Two strictly correlated electrons in a Gaussian cloud with an exponential core

In continuous three-dimensional space, two electrons have a density ρ that is the sum of a part ∝ exp(−2r), holding 0.8, and a part ∝ exp(−r²/25), holding 1.2. Pairs at distance d repel with w = 1/d. V is the least mean repulsion of any plan, a joint distribution of the two positions with density ρ.

Bounds on the repulsion are rounded outwards (lower ones down, upper ones up). Gaps come from the printed numbers.

The distance is at most r₁ + r₂, with equality on opposite sides of the centre. Its mean is therefore at most ∫rρ ≈ 0.8·1.5 + 1.2·5.642 ≈ 7.970, and as w is falling and convex, V ≥ w(∫rρ) ≥ 0.125. Placing the second electron at −r₁ gives V ≤ ∫ρ/(4r) ≤ 0.268. Convexity also makes it best to match small radii with large ones, since swapping partners brings two distances closer together whenever one pair has both larger radii. With N(r) the mean number within r, the optimal plan has N(r₁) = t and N(r₂) = 2 − t, for t uniform in (0, 1). The two radii meet at r = 3.45.

To bound its energy, cut t into K equal slices. Since w is convex, a pair's mean repulsion in a slice is at least w at its mean distance (Jensen), and at most the chord of w there, drawn across all distances that the positions' ranges allow (w at the least, if they are unbounded). For K = 5, with the chords from unrounded radii:
t | inner radius | outer radius | mean distance | repulsion ≥ | ≤
0 to 0.2 | 0 to 0.853 | 7.96 to ∞ | 0.579 + 9.48 | 0.0994 | 0.1256
0.2 to 0.4 | 0.853 to 1.30 | 6.52 to 7.96 | 1.08 + 7.19 | 0.1209 | 0.1226
0.4 to 0.6 | 1.30 to 1.81 | 5.44 to 6.52 | 1.544 + 5.970 | 0.1330 | 0.1346
0.6 to 0.8 | 1.81 to 2.51 | 4.45 to 5.44 | 2.138 + 4.947 | 0.1411 | 0.1432
0.8 to 1 | 2.51 to 3.45 | 3.45 to 4.45 | 2.968 + 3.957 | 0.1444 | 0.1474

Averaging over the slices, with the last upper bound standing for V in gap/V:
K | V ≥ | V ≤ | gap/V | time
1 | 0.125 | 0.290 | 129% | <0.01 s
2 | 0.127 | 0.162 | 27% | <0.01 s
5 | 0.12776 | 0.13468 | 5.4% | 0.01 s
20 | 0.12803 | 0.12882 | 0.62% | 0.04 s
100 | 0.128064 | 0.128146 | 0.064% | 0.2 s
500 | 0.1280678 | 0.1280782 | 0.0081% | 0.7 s

The dual certificate is the Kantorovich potential u, with u′(r) = w′(r + f), where f is the partner's radius, and u(∞) = 0. Then u(r₁) + u(r₂) − w(d) is greatest on the plan, where it equals 0.258, so V = ∫ρu − 0.258. Uncertified values:
r | N(r) | f | w(r + f) | u(r) | u(f)
0.24 | 0.010 | 12.1 | 0.081 | 0.257 | 0.082
0.45 | 0.051 | 10.1 | 0.095 | 0.255 | 0.097
0.74 | 0.152 | 8.45 | 0.109 | 0.252 | 0.115
1.1 | 0.311 | 7.09 | 0.122 | 0.247 | 0.133
1.4 | 0.443 | 6.27 | 0.130 | 0.242 | 0.146
1.8 | 0.597 | 5.46 | 0.138 | 0.235 | 0.160
2.3 | 0.747 | 4.71 | 0.143 | 0.225 | 0.175
3 | 0.908 | 3.92 | 0.145 | 0.211 | 0.192
3.7 | 1.049 | 3.21 | 0.145 | 0.196 | 0.206
4.9 | 1.291 | 2.16 | 0.142 | 0.171 | 0.228
6.5 | 1.596 | 1.31 | 0.128 | 0.142 | 0.244
8.5 | 1.853 | 0.729 | 0.108 | 0.114 | 0.252